How many s, p, d, f and g electrons does Md²⁰⁺ have?

The mendelevium ion Md²⁰⁺ has 81 electrons and a fixed nucleus, with H = Σᵢ(−½∇ᵢ² − 101/rᵢ) + W (continuum, nonrelativistic, atomic units), where W sums 1/rᵢⱼ over 3240 pairs. Let n count the electrons with orbital angular momentum l. Bound ⟨n⟩ in an exact ground state, of energy E.

Bounds are rounded outwards (lower ones down, upper ones up). The gap and percentages come from the printed numbers.

The Hartree–Fock determinant [Xe] 4f¹⁴ 5d¹⁰ 5f³ ⁴I° gives E ≤ −31902. So for any number t, a lower bound L on H + tn gives, in the ground state, t⟨n⟩ ≥ L − E ≥ L + 31902. Smearing the 81 electrons to Gaussians of width s lowers their repulsion, and their difference from a screening charge (charges q shaped like exp(−r²/a²)) has a positive Coulomb energy. Dropping that square gives Onsager's inequality W ≥ Σᵢu(rᵢ) − D, with u(r) = maxₛ[Σq erf(r/√(a² + s²))/r − 1/(√(2π)s)] and D = ΣΣqq′/√(π(a² + a′²)). That leaves independent electrons, whose lowest levels we add up. At t = 0, (q, a) = (3.2, 0.019), (13.1, 0.068), (33.1, 0.2), (31.5, 0.52) gives D ≤ 10967.69 (the unrounded sum of self-energies near 215, 1007, 2185, 761 and cross terms near 670, 595, 219, 2316, 888, 2112). At a few radii, with one term for each Gaussian and the smeared electron's self-energy last, adding the terms as rounded:

r | best s | u(r) | screened charge 101 − ru
0.01 | 0.011 | 154 + 213 + 186 + 68 − 36 = 585 | 95.2
0.03 | 0.016 | 97 + 199 + 185 + 68 − 25 = 524 | 85.3
0.1 | 0.034 | 32.0 + 122.8 + 170.2 + 67.4 − 11.7 = 380.7 | 62.9
0.3 | 0.082 | 10.7 + 43.7 + 104.9 + 60.9 − 4.9 = 215.3 | 36.4
1 | 0.33 | 3.20 + 13.10 + 33.09 + 30.82 − 1.21 = 79.00 | 22.0

Lower bounds on the filled levels of −½∇² − 101/r + u are 1s² −4530.61, 2s² −820.13, 2p⁶ −798.52, 3s² −227.58, 3p⁶ −216.34, 3d¹⁰ −194.75, 4s² −73.34, 4p⁶ −67.86, 4d¹⁰ −57.43, 4f¹⁴ −42.85, 5s² −28.68, 5p⁶ −26.32, 5d¹⁰ −21.98, 5f³ −16.44, so E ≥ −21405.74 − 10967.69 ≥ −32374. That gap, 472 or 1.5% of the upper bound's size, gets divided by t, so t can't be small, while a large t distorts the atom.

The term tn shifts every level of one l by t, so t > 0 bounds the count from below and t < 0 from above. Each time the screening is refitted and the levels are refilled. An l that the determinant leaves empty is only lowered. The table has the best t of a round series, and, if that gives information, a smaller and a larger one.

l | t | L | count
s | 100 | −31634 | ≥ 2.6
s | 200 | −31034 | ≥ 4.3
s | 500 | −29802 | ≥ 4.2
s | −20 | −32634 | ≤ 36.6
s | −50 | −33366 | ≤ 29.3
s | −100 | −35079 | ≤ 31.8
p | 100 | −30790 | ≥ 11.1
p | 200 | −29590 | ≥ 11.5
p | 500 | −27672 | ≥ 8.4
p | −20 | −32962 | ≤ 53.0
p | −50 | −34115 | ≤ 44.3
p | −100 | −36586 | ≤ 46.9
d | 20 | −31918 | ≥ −0.8 (no information)
d | 50 | −31340 | ≥ 11.2
d | 100 | −30831 | ≥ 10.7
d | −20 | −33046 | ≤ 57.2
d | −50 | −34299 | ≤ 48.0
d | −100 | −36993 | ≤ 51.0
f | 20 | −32087 | ≥ −9.3 (no information)
f | 50 | −31828 | ≥ 1.4
f | 100 | −31828 | ≥ 0.7
f | −20 | −32879 | ≤ 48.9
f | −50 | −33926 | ≤ 40.5
f | −100 | −36214 | ≤ 43.2
g | −20 | −32524 | ≤ 31.1
g | −50 | −33191 | ≤ 25.8
g | −100 | −35145 | ≤ 32.5

With the p levels raised by 200, (q, a) = (2.7, 0.018), (11.4, 0.061), (30.9, 0.18), (35.4, 0.53) gives D ≤ 10490.96 and, per electron, the lower bounds 1s² −4543.02, 2s² −829.69, 2p⁶ −608.36, 3s² −235.48, 3d¹⁰ −203.11, 4s² −78.95, 4d¹⁰ −63.22, 4f¹⁴ −48.91, 5s² −31.15, 3p⁶ −24.41, 5d¹⁰ −24.26, 5f¹⁴ −18.48, 6s −15.84, so H + tn ≥ −19098.40 − 10490.96 ≥ −29590. Compared with t = 0, the filling has 11 more in 5f and 1 more in 6s, with 6 fewer in 4p and 6 fewer in 5p. Hence the p count is ≥ (−29590 + 31902)/200 ≥ 11.5.

With the d levels lowered by 50, (q, a) = (3.8, 0.021), (16.1, 0.078), (36, 0.24), (24.2, 0.91) gives D ≤ 9737.98 and, per electron, the lower bounds 1s² −4552.57, 2s² −841.16, 2p⁶ −819.52, 3d¹⁰ −265.09, 3s² −247.61, 3p⁶ −236.44, 4d¹⁰ −123.63, 4s² −89.19, 4p⁶ −83.78, 5d¹⁰ −81.62, 6d¹⁰ −66.01, 4f¹⁴ −59.83, 7d −59.65, so H + tn ≥ −24560.27 − 9737.98 ≥ −34299. Compared with t = 0, the filling has 10 more in 6d and 1 more in 7d, with 2 fewer in 5s, 6 fewer in 5p and 3 fewer in 5f. Hence the d count is ≤ (−34299 + 31902)/(−50) ≤ 48.0.

With the g levels lowered by 50, (q, a) = (4, 0.022), (17.1, 0.081), (36.9, 0.27), (22.4, 0.85) gives D ≤ 9708.72 and, per electron, the lower bounds 1s² −4558.56, 2s² −845.18, 2p⁶ −823.68, 3s² −249.70, 3p⁶ −238.72, 3d¹⁰ −217.81, 4s² −88.00, 4p⁶ −82.67, 4d¹⁰ −72.72, 5g¹⁸ −67.22, 6g¹⁷ −59.62, so H + tn ≥ −23482.10 − 9708.72 ≥ −33191. Compared with t = 0, the filling has 18 more in 5g and 17 more in 6g, with 14 fewer in 4f, 2 fewer in 5s, 6 fewer in 5p, 10 fewer in 5d and 3 fewer in 5f. Hence the g count is ≤ (−33191 + 31902)/(−50) ≤ 25.8.

Taking the best rows, and that each count lies between 0 and 81:

l | determinant | certified
s | 2 + 2 + 2 + 2 + 2 | 4.3 to 29.3
p | 6 + 6 + 6 + 6 | 11.5 to 44.3
d | 10 + 10 + 10 | 11.2 to 48.0
f | 14 + 3 | 1.4 to 40.5
g | 0 | 0.0 to 25.8

The lower bounds account for 28.4 of the 81 electrons, or 35%. The table shows a positive mean count for s, p, d and f, and leaves that open for g.